An electron in a layer with an electric field: Temple and Lehmann bounds

In effective atomic units, H = −½ d²/dz² + ½z acts in the 1D continuum region 0 < z < 4, with ψ = 0 on both walls. The electric force is 0.5, towards the left wall. Enclose E, the lowest level.

Bounds, including intermediate ones, are rounded outwards (lower ones down, upper ones up). Gaps and percentages come from the printed numbers.

If E < ρ ≤ E₂, the second level, then (H − E)(H − ρ) ≥ 0. That gives Temple's E ≥ ⟨H⟩ − variance/(ρ − ⟨H⟩) whenever ⟨H⟩ < ρ. Since ½z ≥ 0, and the second level without it is at least 1.233, E₂ ≥ 1.233. For a higher floor, a polynomial with one node whose local energy Hψ/ψ is proved to exceed 2.26 shows that E₂ does too. Rounding down, take ρ = 2.2.

Put z = 4x and write ψ = f(x). On 0 < x < 1,
  Hf = [−f″ + 64x f]/32.
The measure is dx, and f needs f(0) = 0 and f(1) = 0. The first three basis functions are
  f₁ = x − x²,  Hf₁ = 1/16 + 2x² − 2x³
  f₂ = x² − x³,  Hf₂ = −1/16 + (3/16)x + 2x³ − 2x⁴
  f₃ = x³ − x⁴,  Hf₃ = −(3/16)x + (3/8)x² + 2x⁴ − 2x⁵
i, j | ⟨fᵢ, fⱼ⟩ | ⟨fᵢ, Hfⱼ⟩ | ⟨Hfᵢ, Hfⱼ⟩
1, 1 | 1/30 | 7/160 | 563/8960
1, 2 | 1/60 | 163/6720 | 723/17920
2, 2 | 1/105 | 9/560 | 2603/80640
1, 3 | 1/105 | 101/6720 | 911/32256
2, 3 | 1/168 | 223/20160 | 2027/80640
3, 3 | 1/252 | 83/10080 | 9623/443520

Alone, f₁ has ⟨H⟩ = 21/16 ≈ 1.3125 and variance 0.1624. Subtracting 0.1624/0.8875 ≈ 0.1830 gives E ≥ 1.129.
The 2×2 secular equation 1792ε² − 6496ε + 5183 = 0 has roots 1.1858 and 2.4393 (rounded up), so E ≤ 1.1858. Lehmann's vector, which maximizes the Temple bound, is near
  f = 2f₁ − f₂ = 2x − 3x² + x³,
  Hf = 3/16 − (3/16)x + 4x² − 6x³ + 2x⁴,
with ⟨H⟩ = 79/64 ≈ 1.23438 and variance 0.08065. Subtracting 0.08065/0.9656 ≈ 0.08352 gives E ≥ 1.1508.
The 3×3 secular equation 3072ε³ − 24000ε² + 54896ε − 36465 = 0 has roots 1.1853, 2.3312 and 4.2962 (rounded up), so E ≤ 1.1853. Lehmann's vector is near
  f = 2f₁ + f₂ − 2f₃ = 2x − x² − 3x³ + 2x⁴,
  Hf = 1/16 + (9/16)x + (13/4)x² − 2x³ − 6x⁴ + 4x⁵,
with ⟨H⟩ = 789/632 ≈ 1.2484 and variance 0.07867. Subtracting 0.07867/0.9516 ≈ 0.0827 gives E ≥ 1.1657.

More polynomials close the gap, which is given relative to Δ = E₂ − E ≈ 1.09:
functions | Ritz upper | Temple with Ritz's vector | Lehmann lower | gap/Δ | seconds
1 | 1.32 | 1.12 | 1.12 | 0.18 | 0.002
2 | 1.186 | 1.103 | 1.150 | 0.033 | 0.003
3 | 1.186 | 1.098 | 1.167 | 0.017 | 0.003
4 | 1.1787 | 1.1645 | 1.1757 | 0.0028 | 0.003
6 | 1.17776 | 1.17735 | 1.17760 | 1.5e-4 | 0.006
8 | 1.177747615 | 1.177747419 | 1.177747548 | 6.1e-8 | 0.01

The lower bound that each floor gives, with three functions:
floor | ρ | Lehmann
potential's minimum | 1.233 | −0.2626
local energy | 2.26 | 1.1740
At ρ = 2.2, raising the lower bound from 1.167 to 1.177747548 closes 57% of the 3-function gap.

Local-energy bounds on the same level as the outer wall moves:
outer wall's z | lower | upper
2.8 | 1.2960 | 1.2961
3.6 | 1.1923 | 1.1924
4 | 1.1777 | 1.1778
5.2 | 1.1692 | 1.1693